Ground-state bootstrap of a soft mode with three components

On the whole of ℝ³, with ħ = 1, H = ½(p_x² + p_y² + p_z²) + V and
  V = (x² + y² + z²) + 0.5(x² + y² + z²)² − (x²y² + x²z² + y²z²) − xyz.
Bound the ground energy E₀ on both sides.

Bounds, including derived ones, are rounded outwards (lower ones down, upper ones up). Widths, growth factors and percentages come from the printed numbers, and keep two significant digits.

Expanded, V = 0.5x⁴ + 0.5y⁴ + 0.5z⁴ − xyz + x² + y² + z². The ground state is invariant under (y, z) → (−y, −z), (x, z) → (−x, −z), (y, z) → (z, y) and (x, y) → (y, x). The partial derivatives of V are
  V_x = 2x³ − yz + 2x
  V_y = 2y³ − xz + 2y
  V_z = 2z³ − xy + 2z
Stationarity, ⟨[H, O]⟩ = 0, gives
  O = xp_x: ⟨p_x²⟩ = 2⟨x⁴⟩ − ⟨xyz⟩ + 2⟨x²⟩
So E₀ = ⟨ε⟩, with ε = 1.5x⁴ + 1.5y⁴ + 1.5z⁴ − 2.5xyz + 2x² + 2y² + 2z².

Every state has ⟨O†O⟩ ≥ 0, and the ground state also has ⟨O†[H, O]⟩ ≥ 0, as O cannot lower its energy. For O = ∂_x + W, with a polynomial W, these are ⟨P⟩ ≥ 0 and ⟨N⟩ ≥ 0, where
  P = xV_x + W² − W_x, N = ½V_xx − 2WV_x + 0.5|∇W|², and likewise in the other variables.

From below:
  O = ∂_x + 1.6x − 0.2yz: P₁ = 2x⁴ + 0.04y²z² − 1.64xyz + 4.56x² − 1.6
  O = ∂_y + 1.6y − 0.2xz: P₂ = 0.04x²z² + 2y⁴ − 1.64xyz + 4.56y² − 1.6
  O = ∂_z + 1.6z − 0.2xy: P₃ = 0.04x²y² + 2z⁴ − 1.64xyz + 4.56z² − 1.6
  ε − 0.5P₁ − 0.5P₂ − 0.5P₃ = 0.5x⁴ − 0.02x²y² − 0.02x²z² + 0.5y⁴ − 0.02y²z² + 0.5z⁴ − 0.04xyz − 0.28x² − 0.28y² − 0.28z² + 2.4
This equals 2.26 + Σ vᵀGv, where the positive pivots of G's Gaussian elimination show that it is a sum of squares:
  v = (z², y², x², 1), G = [0.5, −0.01, −0.0315, −0.14; −0.01, 0.5, −0.01, −0.1465; −0.0315, −0.01, 0.5, −0.14; −0.14, −0.1465, −0.14, 0.14], pivots ≈ 0.50, 0.50, 0.50, 0.0098
  v = (xz, y), G = [0.043, −0.02; −0.02, 0.013], pivots ≈ 0.043, 0.0037
Hence E₀ ≥ 2.26.

From above:
  O = ∂_x + 2.2x: N₄ = −8.8x⁴ + 4.4xyz − 5.8x² + 3.42
  O = ∂_y + 2.2y: N₅ = −8.8y⁴ + 4.4xyz − 5.8y² + 3.42
  O = ∂_z + 2.2z: N₆ = −8.8z⁴ + 4.4xyz − 5.8z² + 3.42
  −ε − 0.3N₄ − 0.3N₅ − 0.3N₆ = 1.14x⁴ + 1.14y⁴ + 1.14z⁴ − 1.46xyz − 0.26x² − 0.26y² − 0.26z² − 3.078
This equals −3.27 + Σ vᵀGv:
  v = (z², y², x², 1), G = [1.14, 0, 0, −0.33; 0, 1.14, −0.7, −0.13; 0, −0.7, 1.14, −0.13; −0.33, −0.13, −0.13, 0.192], pivots ≈ 1.1, 1.1, 0.71, 0.020
  v = (xy, z), G = [1.4, −0.73; −0.73, 0.4], pivots ≈ 1.4, 0.019
Hence E₀ ≤ 3.27.

Give weight 1 to x, y and z and weight 2 to each momentum. Both conditions, for all O up to a total weight, and stationarity, for products of two such O, form a semidefinite program in the moments. Its least and greatest ⟨H⟩ bound E₀, and its duals are checked exactly. The width between the bounds is relative to the zero-point energy, E₀ − min V ≈ 2.51.

constraints | free moments | lower | upper | width | seconds
⟨V⟩ with position moments only | 4 | −0.0001 | none | — | 0.02
weight 2, without ⟨O†[H, O]⟩ ≥ 0 | 4 | 2.27 | none | — | 0.03
weight 2 (13 operators) | 5 | 2.27 | 3.05 | 0.31 | 0.05
weight 3 (32 operators) | 12 | 2.5121 | 2.530 | 0.0071 | 0.1
weight 4 (71 operators) | 21 | 2.5132927 | 2.51342 | 5.1×10⁻⁵ | 0.2
weight 5 (140 operators) | 38 | 2.51329775 | 2.51329786 | 4.4×10⁻⁸ | 0.8

Trial states give E₀ ≤ 2.5168 (Hartree product) and E₀ ≤ 2.51329777 (24 oscillator states a variable). The bootstrap's upper bound passes the first at weight 4.

With constraints left out at weight 4, each bound's distance from the opposite end of the best interval, [2.51329775, 2.51329777], grows by the factor in brackets:

restriction | lower | upper
no product of two momenta | 2.513273 (×4.9) | 2.51343 (×1.1)
no O above weight 2 mixes three variables | 2.5132898 (×1.6) | 2.51347 (×1.4)
⟨O†O⟩ only without momenta | 2.30 (×42000) | 2.543 (×240)
⟨O†[H, O]⟩ ≥ 0 only to weight 3, stationarity kept | 2.5121 (×240) | 2.529 (×130)
⟨O†O⟩ only to weight 3 | 2.51241 (×180) | 2.5165 (×26)

The same constraints bound other means. The further columns are uncertified.

mean of | certified at weight 4 | a loose optimum at weight 2, without ⟨O†[H, O]⟩ ≥ 0 | Hartree product state
x² | [0.26837, 0.26848] | 0.31 | 0.27
x²y² | [0.07236, 0.07247] | 0.097 | 0.071
x⁴ | [0.20440, 0.20455] | 0.097 | 0.20
p_x² | [0.93880, 0.93893] | 0.81 | 0.94

The covariance of x² and y² is in [0.00027, 0.00045], so they are correlated. The variance of x is at least 0.268, so the dipole sum rule makes its polarizability at least 4 × 0.268² ≥ 0.287. A Gaussian with variances 0.26, 0.26 and 0.26 gives E₀ ≤ 2.5266, above the best upper bound by 0.53% of the zero-point energy.